When does the tail 1/r^(7/2) outside a hard core first bind in the s wave? Pointwise and averaged bounds

Take H = −∇² − g v(r) (ħ = 1, mass ½) in the continuum in three dimensions, with v(r) = 1/r^(7/2) outside a hard core at r = 1, where the wavefunction vanishes. Bound states with ℓ = 0 appear at g = g₁, g₂, …. Write the radial function at zero energy as f/r, and bound g₁ by iterating from f₀ = 1 − 1/r². Compare the start 1 − 1/r⁴, and the case of ℓ = 1.

Bounds are rounded outwards (lower ones down, upper ones up), and Temple's parameter ρ is rounded down. Errors and gaps come from the printed numbers.

Let h = Gf be the bounded solution of −h″ = v f with h(1) = 0. G has a positive kernel and eigenvalues 1/gⱼ, so g₁ lies between the extremes of f/Gf for any positive f (Collatz–Wielandt). Put fₙ₊₁ = Gfₙ.

v f₀ = 1/r^(7/2) − 1/r^(11/2)
f₁ = 64/315 − 4/(15r^(3/2)) + 4/(63r^(7/2))
f₀/f₁ has its minimum 1/(64/315) = 315/64 ≈ 4.9219 at r = ∞, and has its maximum, from the slopes, 2/(8/45) = 45/4 = 11.25 at r = 1.
v f₁ = 64/(315r^(7/2)) − 4/(15r⁵) + 4/(63r⁷)
f₂ = 23/675 − 256/(4725r^(3/2)) + 1/(45r³) − 2/(945r⁵)
f₁/f₂ has its minimum (64/315)/(23/675) = 960/161 ≈ 5.9627 at r = ∞, and has its maximum, from the slopes, (8/45)/(17/675) = 120/17 ≈ 7.0588 at r = 1.
v f₂ = 23/(675r^(7/2)) − 256/(4725r⁵) + 1/(45r^(13/2)) − 2/(945r^(17/2))
f₃ = 7856/1447875 − 92/(10125r^(3/2)) + 64/(14175r³) − 4/(4455r^(9/2)) + 8/(184275r^(13/2))
f₂/f₃ has its minimum (23/675)/(7856/1447875) = 49335/7856 ≈ 6.2799 at r = ∞, and has its maximum, from the slopes, (17/675)/(428/111375) = 2805/428 ≈ 6.5537 at r = 1. Then f₄ is found in the same way, but not written out.

G is symmetric, so aᵢ₊ⱼ = ∫₁^∞ v fᵢ fⱼ dr depends only on i + j, and each aₖ/aₖ₊₁ is a Rayleigh quotient above g₁.
a₀ = 2/5 − 4/9 + 2/13 = 64/585 ≈ 0.1094017
a₁ = 128/1575 − 1/15 − 128/2835 + 52/945 − 1/126 = 67/4050 ≈ 0.01654321, a₀/a₁ = 5760/871 ≈ 6.613088
a₂ = 46/3375 − 64/4725 − 46/6075 + 2/495 + 128/14175 − 46/14175 + 4/17955 = 16256/6348375 ≈ 0.002560655, a₁/a₂ = 210045/32512 ≈ 6.460538
a₃ = 13987/35083125 ≈ 0.0003986817, a₂/a₃ = 1706880/265753 ≈ 6.422806
a₄ ≈ 0.00006216728, a₃/a₄ = 74900385/11679376 ≈ 6.413047

Temple's inequality needs a number ρ ≤ g₂. Here Tr G = ∫₁^∞ r v (1 − 1/r) dr = 4/15 ≈ 0.26667, so g₁ ≤ a₁/a₂ ≤ 6.461 gives g₂ ≥ 1/(4/15 − 1/6.461) ≥ 8.93. With ρ = 8.93, g₁ ≥ (ρaₖ₊₁ − aₖ)/(ρaₖ₊₂ − aₖ₊₁) if the numerator is positive, and k = 0 gives about 0.0383292/0.00632344. The row for fₙ gives the extremes of fₙ₋₁/fₙ, and then Temple's lower and Rayleigh's upper bound from the unrounded moments up to a₂ₙ, each pair with its relative gap.

iterate | least ratio | greatest | gap/g₁ | Temple | Rayleigh | gap/g₁
f₁ | 4.92 | 11.25 | 99% | 6.06 | 6.461 | 6.3%
f₂ | 5.96 | 7.06 | 17% | 6.388 | 6.4131 | 0.39%
f₃ | 6.27 | 6.56 | 4.5% | 6.4080 | 6.40980 | 0.028%
f₄ | 6.373 | 6.446 | 1.1% | 6.40943 | 6.409564 | 0.0021%

A validated node count gives 6.4095453 < g₁ < 6.4095454, and g₂ ≈ 23.99. Measured from the middle of that interval, the last step divided the least ratio's error by 3.8 and Rayleigh's by 14. Knowing g₂ ≥ 23.9 would raise Temple's bound at f₂ to 6.409467, and cut its error from 0.34% to 0.0012%.

Starting instead from f₀ = 1 − 1/r⁴:
v f₀ = 1/r^(7/2) − 1/r^(15/2)
f₁ = 512/2145 − 4/(15r^(3/2)) + 4/(143r^(11/2))
f₀/f₁ has its minimum 1/(512/2145) = 2145/512 ≈ 4.1895 at r = ∞, and has its maximum, from the slopes, 4/(16/65) = 65/4 = 16.25 at r = 1.
v f₁ = 512/(2145r^(7/2)) − 4/(15r⁵) + 4/(143r⁹)
f₂ = 1717/40950 − 2048/(32175r^(3/2)) + 1/(45r³) − 1/(2002r⁷)
f₁/f₂ has its minimum (512/2145)/(1717/40950) = 107520/18887 ≈ 5.6928 at r = ∞, and has its maximum, from the slopes, (16/65)/(21/650) = 160/21 ≈ 7.6190 at r = 1.
a₀ = 2/5 − 4/13 + 2/21 = 256/1365 ≈ 0.1875458
a₁ = 1024/10725 − 1/15 − 1024/27885 + 79/2145 − 1/429 = 337/12675 ≈ 0.02658777, a₀/a₁ = 16640/2359 ≈ 7.053836
a₂ = 482816/119208375 ≈ 0.004050185, a₁/a₂ = 3169485/482816 ≈ 6.564582
So a₁/a₂ gives g₁ ≤ 6.57, an error of 2.5% instead of 0.80%, and f₁/f₂ lies between 5.69 and 7.62, a gap of 30% instead of 17%.

For ℓ = 1, the radial function is f/r², −h″ + 2h′/r = v f with h(1) = 0, and aᵢ₊ⱼ = ∫₁^∞ v fᵢ fⱼ dr/r². From f₀ = 1 − 1/r²:
v f₀ = 1/r^(7/2) − 1/r^(11/2)
f₁ = 256/2457 − 4/(27r^(3/2)) + 4/(91r^(7/2))
f₀/f₁ has its minimum 1/(256/2457) = 2457/256 ≈ 9.5977 at r = ∞, and has its maximum, from the slopes, 2/(8/117) = 117/4 = 29.25 at r = 1.
v f₁ = 256/(2457r^(7/2)) − 4/(27r⁵) + 4/(91r⁷)
f₂ = 787/94770 − 1024/(66339r^(3/2)) + 2/(243r³) − 1/(910r⁵)
f₁/f₂ has its minimum (256/2457)/(787/94770) = 69120/5509 ≈ 12.547 at r = ∞, and has its maximum, from the slopes, (8/117)/(25/6318) = 432/25 = 17.28 at r = 1.
a₀ = 2/9 − 4/13 + 2/17 = 64/1989 ≈ 0.03217697
a₁ = 512/22113 − 2/81 − 512/31941 + 59/2457 − 2/455 = 421/205335 ≈ 0.002050308, a₀/a₁ = 112320/7157 ≈ 15.69373
a₂ = 328448/2422747665 ≈ 0.0001355684, a₁/a₂ = 4967379/328448 ≈ 15.12379
a₃ ≈ 9.075557×10⁻⁶, a₂/a₃ ≈ 14.93775
a₄ ≈ 6.102133×10⁻⁷, a₃/a₄ ≈ 14.87276
Tr G² = 4/729 ≈ 0.0054870 and g₁ ≤ a₁/a₂ ≤ 15.13 allow ρ = 29.8. Temple's quotient at f₂ is about 0.0001348832/(9.108800×10⁻⁶), so the moments give 14.808 ≤ g₁ ≤ 14.873, while f₁/f₂ lies between 12.5 and 17.3. These gaps are 0.44% and 32% of the node count's g₁ ≈ 14.84.